The first electron miniband of a nonpolar GaN/AlGaN superlattice with five layers in 7.5 nm

At zero in-plane momentum, an electron's envelope u(z) has H = −(d/dz) p (d/dz) + V, with p = (38.1/m) meV nm² for a relative mass m. These model layers repeat without end:

layer | material | d (nm) | V (meV) | m
1 | Al0.5Ga0.5N | 1 | 850 | 0.26
2 | GaN | 2.5 | 0 | 0.2
3 | Al0.1Ga0.9N | 0.5 | 160 | 0.21
4 | Al0.5Ga0.5N | 0.5 | 850 | 0.26
5 | GaN | 3 | 0 | 0.2

Enclose miniband 1 for all Bloch vectors, in meV.

All bounds are rounded outwards (lower ones down, upper ones up). Widths, gaps and percentages come from the printed bounds.

A free (Neumann) cut lets u jump, so it can only lower the levels. A hard (Dirichlet) one forces u = 0, and can only raise them. Neither leaves any dependence on the Bloch vector. Cutting all five interfaces leaves boxes with levels V + p(jπ/d)², from j = 0 if free and j = 1 if hard. Here p ≈ 146.54, 190.5, 181.43, 146.54, 190.5 and pπ²/d² ≈ 1446, 301, 7163, 5785, 209. Rounded outwards, the free levels start 0, 0 and the hard ones 209, 301.

Cutting through the middles of layers 1 and 4 leaves two wells.

between layers | lowest free levels ≥ | lowest hard levels ≤
1 and 4 | 104.2 | 140.9
4 and 1 | 88.8, 368.0 | 134.5, 539.6

Sorted, these put miniband 1 in [88.8, 134.5] and miniband 2 above 104.2, which doesn't separate them.

Each level is certified by a count. A layer's solution with end values u and w gives ⟨H − E⟩ = a(u² + w²) − 2buw, where q = √(|E − V|/p), a = pq cot qd and b = pq/sin qd (hyperbolic if E < V). Adding these forms gives an exact Schur complement, a cyclic matrix in which neighbouring interfaces couple by −b (the last by +b if u is antiperiodic). So the levels below E number Σ ⌊qd/π⌋, over layers with E > V, plus that matrix's negative pivots (Wittrick–Williams).

By Floquet theory the bottom of miniband 1 is the first periodic level. At E = 96.1, with p and q unrounded in the later columns:

layer | E − V | q | qd | a | b
1 | −753.9 | 2.2682 | 2.268 | 339.58 | 69.55
2 | 96.1 | 0.7103 | 1.776 | −28.11 | 138.19
3 | −63.9 | 0.5935 | 0.297 | 373.45 | 357.59
4 | −753.9 | 2.2682 | 1.134 | 409.12 | 238.55
5 | 96.1 | 0.7103 | 2.131 | −84.82 | 159.69

From the interface before layer 1, the diagonal is 254.76, 311.47, 345.34, 782.57, 324.30 and the corner entry −159.69. These rounded entries have pivots 255, 292, 280, 326, 1.00, of the same signs as the exact ones, so the count is 0 + 0 = 0 and the bottom is above 96.1.

The top of miniband 1 is the first antiperiodic level. At E = 105.1:

layer | E − V | q | qd | a | b
1 | −744.9 | 2.2546 | 2.255 | 337.742 | 70.096
2 | 105.1 | 0.7428 | 1.857 | −41.628 | 147.494
3 | −54.9 | 0.5501 | 0.275 | 371.961 | 358.322
4 | −744.9 | 2.2546 | 1.127 | 407.838 | 239.114
5 | 105.1 | 0.7428 | 2.228 | −109.254 | 178.768

From the interface before layer 1, the diagonal is 228.488, 296.114, 330.333, 779.799, 298.584 and the corner entry 178.768. These rounded entries have pivots 228, 275, 251, 268, −0.35, of the same signs as the exact ones, so the count is 0 + 1 = 1 and the top is below 105.1.

Bisecting on the same count gives the levels for each choice of cut:

cut at | bottom ≥ | top ≤ | excess over the last row's width | time
every interface | 0 | 209 | 2248% | –
every barrier | 88.8 | 134.5 | 413% | 0.2 s
middle of layer 1 only | 95.97 | 105.55 | 7.6% | 64 ms on average
middle of layer 2 only | 88.7 | 109.1 | 129% | –
middle of layer 3 only | 64.5 | 113.4 | 449% | –
middle of layer 4 only | 91.8 | 122.9 | 249% | –
middle of layer 5 only | 94.0 | 119.7 | 189% | –
no cut | 96.17 | 105.07 | – | 67 ms

The free cut in layer 4 loses about 4.4 at the bottom. Adding γu² just after it and subtracting γu² just before it changes nothing in the uncut crystal, but makes the bound 94.85 at γ = 33, 96.17 at γ = 66 and 88.72 at γ = 130 meV nm. These γ are chosen from the uncut crystal's edge state, as about half, once and twice its p(du/dz)/u ≈ 66.4 there.

With no cut, the bottom is also at most 96.18 and the top at least 105.06, so the width lies in [8.88, 8.90]. Miniband 2 starts in [124.75, 124.76], so the gap above lies in [19.68, 19.70].